A particle in a wavy disc with the harmonics 1, 2 and 3

A hard wall follows (0.6ρ cos t, ρ sin t), with ρ = 1 + 0.15 cos t + 0.1 cos 2t − 0.1 cos 3t. Bound the lowest eigenvalue λ of the continuum −∇² inside.

Bounds, including those on the sums u and v, are rounded outwards (lower ones down, upper ones up). Percentages come from the printed bounds.

The area is 0.61275π, so Faber–Krahn gives λ ≥ 9.438. In polar coordinates, these two sums solve −∇²ψ = k²ψ exactly, for k = 3.13 and 3.3:

u = J₀(3.13r) + 0.24 J₁(3.13r) cos θ − 0.45 J₂(3.13r) cos 2θ − 0.58 J₃(3.13r) cos 3θ
v = J₀(3.3r) + 0.27 J₁(3.3r) cos θ − 0.3 J₂(3.3r) cos 2θ − 0.58 J₃(3.3r) cos 3θ

Along the part of the wall that symmetry doesn't repeat, with each term rounded to four decimals and left out if that gives zero:

t | r, θ | u on the wall | v on the wall
0° | 0.690, 0.0° | 0.1329 + 0.1347 − 0.1742 − 0.0901 = 0.0033 | 0.0680 + 0.1469 − 0.1229 − 0.1020 = −0.0100
15° | 0.737, 24.1° | 0.0523 + 0.1181 − 0.1246 − 0.0321 = 0.0137 | −0.0137 + 0.1265 − 0.0873 − 0.0362 = −0.0107
30° | 0.851, 43.9° | −0.1260 + 0.0783 − 0.0081 + 0.0953 = 0.0395 | −0.1882 + 0.0792 − 0.0055 + 0.1058 = −0.0087
45° | 0.970, 59.0° | −0.2724 + 0.0401 + 0.1030 + 0.1828 = 0.0535 | −0.3208 + 0.0362 + 0.0682 + 0.1989 = −0.0175
60° | 1.031, 70.9° | −0.3272 + 0.0197 + 0.1705 + 0.1696 = 0.0326 | −0.3648 + 0.0157 + 0.1107 + 0.1825 = −0.0559
75° | 1.001, 80.9° | −0.3016 + 0.0110 + 0.2075 + 0.0886 = 0.0055 | −0.3449 + 0.0094 + 0.1361 + 0.0959 = −0.1035
90° | 0.900, 90.0° | −0.1920 + 0.2155 = 0.0235 | −0.2497 + 0.1457 = −0.1040
105° | 0.786, 99.1° | −0.0291 − 0.0193 + 0.1882 − 0.0559 = 0.0839 | −0.0946 − 0.0202 + 0.1306 − 0.0626 = −0.0468
120° | 0.710, 109.1° | 0.0975 − 0.0434 + 0.1413 − 0.0812 = 0.1142 | 0.0320 − 0.0470 + 0.0994 − 0.0917 = −0.0073
135° | 0.679, 121.0° | 0.1526 − 0.0698 + 0.0804 − 0.0866 = 0.0766 | 0.0881 − 0.0764 + 0.0569 − 0.0981 = −0.0295
150° | 0.663, 136.1° | 0.1799 − 0.0987 − 0.0064 − 0.0546 = 0.0202 | 0.1162 − 0.1085 − 0.0045 − 0.0619 = −0.0587
165° | 0.643, 155.9° | 0.2173 − 0.1262 − 0.1067 + 0.0232 = 0.0076 | 0.1549 − 0.1396 − 0.0759 + 0.0264 = −0.0342
180° | 0.630, 180.0° | 0.2401 − 0.1388 − 0.1559 + 0.0722 = 0.0176 | 0.1786 − 0.1540 − 0.1110 + 0.0822 = −0.0042

A fine grid with a bound on the second derivative proves u ≥ 0.0032 and v ≤ −0.0041 on the whole wall. As v(0) = 1, a nodal domain of v lies inside, so λ ≤ 3.3² = 10.89. If u were negative somewhere inside, that nodal domain would have the level 3.13², and so by Faber–Krahn an area of at least 0.5903π. For r ≤ 0.2, |Jₘ(x)| ≤ (x/2)ᵐ/m! gives u ≥ J₀(0.626) − 0.101 > 0. The remaining area 0.57275π is too small. So u is positive, and by Barta λ ≥ 3.13² = 9.7969. Linear programs for the coefficients, which must leave a margin for the gaps in the grid, give:

highest order | lower | upper | gap/upper | time
0 | 5.4 | 14.6 | 63% | 0.2 s
1 | 6.3 | 13.3 | 53% | 0.4 s
2 | 8.4 | 12.4 | 32% | 0.4 s
4 | 10.01 | 10.75 | 6.9% | 0.4 s
7 | 10.25 | 10.52 | 2.6% | 0.5 s
11 | 10.33 | 10.45 | 1.1% | 0.7 s
17 | 10.364 | 10.409 | 0.43% | 1.2 s

The best lower bound, 10.364, beats Faber–Krahn by 9.8%.